Pairing of 37 active electrons in shells of a cubic grain: quasi-spin bounds

Above nine frozen levels, the model keeps five levels at ε = 0, 1, 3, 5, 6 (in model units), with room for 6, 3, 3, 6, 4 time-reversed pairs. Of the 37 electrons, one in level 3 stays unpaired (seniority 1), and its fixed energy 3 is left out. With p_j pairs in level j, and S₊ = Σ S_j₊ creating a pair in any state,
H = 2 p₂ + 6 p₃ + 10 p₄ + 12 p₅ − G S₊S₋, G = 0.8.
Bound the lowest energy E in this sector.

Bounds are rounded outwards (lower ones down, upper ones up), and the terms that go into them to the safe side. Gaps come from the printed numbers, unless stated otherwise.

Blocking leaves Ω = 6, 3, 2, 6, 4 places for 18 pairs. The levels are quasi-spins 3, 3/2, 1, 3, 2, with S_j₊S_j₋ = p_j(Ω_j − p_j + 1). The Fermi sea p = (6, 3, 2, 6, 1) gives E ≤ 90 − 0.8·(6·1 + 3·1 + 2·1 + 6·1 + 1·4) = 73.2. The total quasi-spin is ≤ 21/2, so its Casimir gives S₊S₋ ≤ 18·4 = 72 and E ≥ 90 − 0.8·72 = 32.4. The state φ that attains 72 fills each level to 6/7, and has energy (6/7)·126 − 57.6 ≤ 50.40.

Schur complement. The state φ draws 18 of 21 places without replacement, so its energy variance is (18·3/20)·[1260/21 − (126/21)²] ≤ 64.8. Orthogonal to φ the quasi-spin is ≤ 19/2, so S₊S₋ ≤ 17·3 and H ≥ 90 − 0.8·51 = 49.2. The lower root of (50.4 − E)(49.2 − E) = 64.8 gives E ≥ 41.72.

Cauchy–Schwarz. Here the hole ordering S₊S₋ = S₋S₊ + 15 does better. With weights w = 0.212, 0.116, 0.096, 0.318, 0.258 of sum 1, S₋S₊ ≤ Σ S_j₋S_j₊/w_j, so H ≥ Σ f_j(p_j) − 12 with convex f_j:
f₁ = −(0.8/0.212)(p + 1)(6 − p), increments −15.09, −7.55, 0, 7.55, 15.09, 22.64
f₂ = 2 p − (0.8/0.116)(p + 1)(3 − p), increments −4.90, 8.90, 22.69
f₃ = 6 p − (0.8/0.096)(p + 1)(2 − p), increments 6.00, 22.67
f₄ = 10 p − (0.8/0.318)(p + 1)(6 − p), increments −0.06, 4.97, 10.00, 15.03, 20.06, 25.09
f₅ = 12 p − (0.8/0.258)(p + 1)(4 − p), increments 5.80, 12.00, 18.20, 24.40
The 18 smallest increments end at 22.67 (next: 22.69) and give p = (6, 2, 2, 5, 3), so E ≥ 0 − 16.69 + 12 + 34.905 + 23.596 − 12 ≥ 41.81.

Two-level pieces. Write H as a sum of four pieces, each with one step of the spectrum and a share of G, so that E is at least the sum of their minima. With q pairs above level k, a piece is tridiagonal in q, for two quasi-spins that Perron–Frobenius makes maximal.
k | piece | quasi-spins | q | lowest ≥
1 | 2 q − 0.088 S₊S₋ | 3, 15/2 | 12 to 15 | 18.583
2 | 4 q − 0.256 S₊S₋ | 9/2, 6 | 9 to 12 | 21.020
3 | 4 q − 0.296 S₊S₋ | 11/2, 5 | 7 to 10 | 11.305
4 | 2 q − 0.16 S₊S₋ | 17/2, 2 | 1 to 4 | −5.313
Piece 1 has diagonal (19.248, 21.688, 24.48, 27.624) and off-diagonal −0.088·(√234, √280, √180). Shifted by −18.583, its pivots are 0.665, 0.380, 0.192, 1.8 > 0.
Piece 2 has diagonal (24.48, 28.224, 32.992, 38.784) and off-diagonal −0.256·(√270, √352, √252). Shifted by −21.020, its pivots are 3.46, 2.09, 0.934, 0.081 > 0.
Piece 3 has diagonal (16.456, 18.976, 22.68, 27.568) and off-diagonal −0.296·(√264, √360, √270). Shifted by −11.305, its pivots are 5.15, 3.18, 1.46, 0.035 > 0.
Summing all four, E ≥ 45.59.

Barta. No off-diagonal element of H is positive, so E is at least the least local energy Hψ/ψ of any ψ > 0. With the amplitude Π x_j^p_j on each placement of the 18 pairs, Hψ/ψ = Σ 2ε_j p_j − G[18 + (Σ p_j/x_j)(Σ (Ω_j − p_j) x_j)]. For x = 1, 0.9171, 0.7525, 0.5853, 0.5024, the five lowest of the 34 fillings p and the highest are
(6, 3, 2, 6, 1): 90 − 0.8·(18 + 24.1706·1.5072) ≥ 46.456
(6, 0, 2, 6, 4): 120 − 0.8·(18 + 26.8708·2.7513) ≥ 46.456
(6, 2, 0, 6, 4): 112 − 0.8·(18 + 26.3938·2.4221) ≥ 46.457
(6, 3, 2, 3, 4): 96 − 0.8·(18 + 25.01635·1.7559) ≥ 46.459
(3, 3, 2, 6, 4): 126 − 0.8·(18 + 27.142·3) ≥ 46.459
(4, 3, 2, 6, 3): 114 − 0.8·(18 + 26.1515·2.5024) ≥ 47.246
So E ≥ 46.456.

The projected BCS state (S₁₊ + 0.91 S₂₊ + 0.74 S₃₊ + 0.57 S₄₊ + 0.5 S₅₊)¹⁸|blocked⟩/18! has a squared norm of about 0.0117, the t¹⁸ coefficient of (1 + t)⁶ (1 + 0.8281 t)³ (1 + 0.5476 t)² (1 + 0.3249 t)⁶ (1 + 0.25 t)⁴. It has ⟨p⟩ ≈ 5.59, 2.75, 1.76, 4.85, 3.04 and, from unrounded values, Σ 2ε_j⟨p_j⟩ ≤ 101.10746 and ⟨S₊S₋⟩ ≥ 67.91914, so E ≤ 101.10746 − 0.8·67.91914 ≤ 46.7722. Barta's least and greatest local energies Hψ/ψ for a converged ψ > 0 (34 components, 10 ms) give 46.7698 ≤ E ≤ 46.7699, with ⟨p⟩ ≈ 5.59, 2.76, 1.76, 4.86, 3.03. That upper bound is a gain of 26.4301 on the sea, of which this projected state misses 0.0087%.

The column G = 0.8 gives the gap from each lower bound above to 46.7699, as a share of that gain. The other two use their own gains, and retuned, unrounded bounds.
method | G = 0.2 | G = 0.8 | G = 3.2 | time
Casimir | 362% | 54% | 12% | <1 ms
Schur | 340% | 19% | 0.22% | 2 ms
Cauchy–Schwarz | 28% | 19% | 13% | 40 ms
two-level pieces | 69% | 4.5% | 0.22% | 50 ms
Barta | 17% | 1.2% | 0.069% | 20 ms